Saturation field of competing exchange on a six-coordinated trigonal net, J = (1, 1, −1)

Spins 1/2 sit on an infinite six-coordinated trigonal net. Its 3D cell has six sites (A1 to A6), and A6(0,−1,−1) is A6 shifted by (0,−1,−1) cells. Each cell's 18 bonds form three symmetry classes:
class 1, J₁ = 1: A1–A6(0,−1,−1), A1–A6(−1,−1,−1), A2–A4, A2–A4(0,−1,0), A3–A5, A3–A5(0,0,−1) (making chains)
class 2, J₂ = 1: A1–A2, A1–A3, A2–A3, A4–A5(1,0,0), A4–A6, A5–A6(−1,0,0) (making triangles)
class 3, J₃ = −1: A1–A2(−1,0,0), A1–A3(0,0,−1), A2–A3(0,−1,0), A4–A5(1,0,−1), A4–A6(0,−1,0), A5–A6 (making chains)
H = Σ J Sᵢ·Sⱼ − h Σ Sᶻᵢ counts each bond once, with ħ = 1. Bound h*, the least h at which the fully polarized state is a ground state.

Bounds are rounded outwards (lower ones down, upper ones up), and a tiny safety margin can shift even round values. Gaps and percentages come from the printed bounds.

Let p₁, p₂, p₃ average the singlet projector Π = 1/4 − S·S by class, and n average ν = 1/2 − Sᶻ. A cell's energy exceeds the polarized state's by −6p₁ − 6p₂ + 6p₃ + 6hn. Since 0 ≤ Πᵢⱼ ≤ νᵢ + νⱼ, and the antiferromagnetic couplings sum to 4 at A1, h* ≤ 4.

Give a magnon, or one flipped spin, the amplitudes u = 5, 2, −4, 4, −2, −5 on A1, A2, A3, A4, A5, A6, changing sign with each step along the second or third axis. A bond's Π is then (Δu)²/2, and by class Σ(Δu)² is 2 × 2² + 2 × 6² + 2 × 10² = 280, 2 × 3² + 2 × 6² + 2 × 9² = 252 and 2 × 1² + 2 × 2² + 2 × 3² = 28. So h* ≥ (280 + 252 − 28)/(2 × 90) = 14/5 = 2.8.

Each of these optimized states lies below the polarized one for h under its entry, by interval arithmetic.
state | h* ≥
one magnon, with Bloch phases (73°, 73°, 161°) per cell | 2.899
24 unentangled spins, repeated by (1,1,−1) (1,0,1) (1,−1,−1), with n = 0.06 | 2.695
one 15-site and one 9-site cluster, repeated by (1,1,−1) (1,0,1) (1,−1,−1), with n = 0.08 | 2.696
one 15-site and one 9-site cluster joined by six 4-site gates, repeated by (1,1,−1) (1,0,1) (1,−1,−1), with n = 0.09 | 2.700
A search for compact bound states of two, three or four magnons found none that beats one magnon.

Spread the coefficients of −6p₁ − 6p₂ + 6p₃ + 6hn over a cluster to make an operator W, perhaps with added terms whose weights cancel over equivalent places. If W ≥ 0, then summing its symmetry copies shows that no state lies below the polarized one, so h* ≤ h. Here are six of 50 clusters tried with tuned weights, each the best trade-off of bound and simplicity in its size range, except V, picked as a weaker contrast:
I, A1 with four of its six neighbours and one further site: A1, A3, A2, A6(−1,−1,−1), A6(0,−1,−1), A5(0,−1,−1)
II, a class-1 bond with six of its ten neighbours: A1, A6(0,−1,−1), A2, A3, A5(0,−1,−1), A6(−1,−1,−1), A1(1,0,0), A3(0,0,−1)
III, a pentagon with five of its 17 neighbours: A1, A3, A5, A4(−1,0,0), A2(−1,0,0), A5(0,0,−1), A6(−1,−1,0), A1(0,0,1), A2, A4(−1,−1,0)
IV, A1 with its six neighbours and five further sites: A1, A3, A2, A6(−1,−1,−1), A6(0,−1,−1), A2(−1,0,0), A3(0,0,−1), A5(0,0,−1), A5(0,−1,−1), A4(−1,0,0), A4(−1,0,−1), A3(0,−1,0)
V, a class-2 triangle with six of its twelve neighbours and three further sites: A1, A2, A3, A4, A5(0,0,−1), A6(0,−1,−1), A5, A4(0,−1,0), A6(−1,−1,−1), A4(−1,0,0), A6(0,−1,0), A5(0,−1,−1)
VI, A1 with its six neighbours and six further sites: A1, A3, A2, A6(−1,−1,−1), A6(0,−1,−1), A2(−1,0,0), A3(0,0,−1), A5(0,0,−1), A5(0,−1,−1), A4(−1,0,0), A4(−1,0,−1), A3(0,−1,0), A1(1,0,0)
The table has the best h at which a search by Newton's method certified each, to 0.001, with the number of free weights in brackets.
cluster | sites | equal weights | tuned weights | added pair terms | added three-site terms | gap relative to 2.899 | seconds
I | 6 | 5.705 | 3.084 (9) | 3.084 (19) | 3.084 (25) | 6.4% | 0.6
II | 8 | 5.149 | 3.084 (14) | 3.043 (38) | 3.043 (68) | 5.0% | 1
III | 10 | 4.330 | 3.084 (20) | 2.987 (70) | not run | 3.0% | 3
IV | 12 | 4.814 | 3.061 (25) | not run | not run | 5.6% | 4
V | 12 | 5.446 | 3.084 (5) | 3.035 (13) | not run | 4.7% | 7
VI | 13 | 4.980 | 3.037 (28) | not run | not run | 4.8% | 10

At h = 3.09, number the sites of I from 1 to 6 and share out these weights evenly:
Π, class 1, total −6: −3 over 1–4; −3 over 1–5
Π, class 2, total −6: −1.13 over 1–2; −1.13 over 1–3; −1.13 over 2–3; −2.61 over 4–6
Π, class 3, total 6: 6 over 5–6
ν, total 18.54: 6.67 over 1; 1.7 over 2; 1.7 over 3; 4.45 over 4; 2.27 over 5; 1.75 over 6
With 1 to 6 flipped spins, W's lowest levels are 0.0050, 0.015, 0.43, 2.6, 6.9, 19. Interval Cholesky factorization proves W ≥ 0.0049 outside the polarized state, where it vanishes, so h* ≤ 3.09. The table's 3.084 comes from a separate certificate at that h, with the weights tuned to seven decimals.

The best upper bound is the table's entry for III with added pair terms, whose certificate isn't printed. So 2.899 ≤ h* ≤ 2.987. Cluster III closes 92% of the distance from 4 to 2.899. No state tried beats the single magnon's 2.899, but the bounds leave room for one.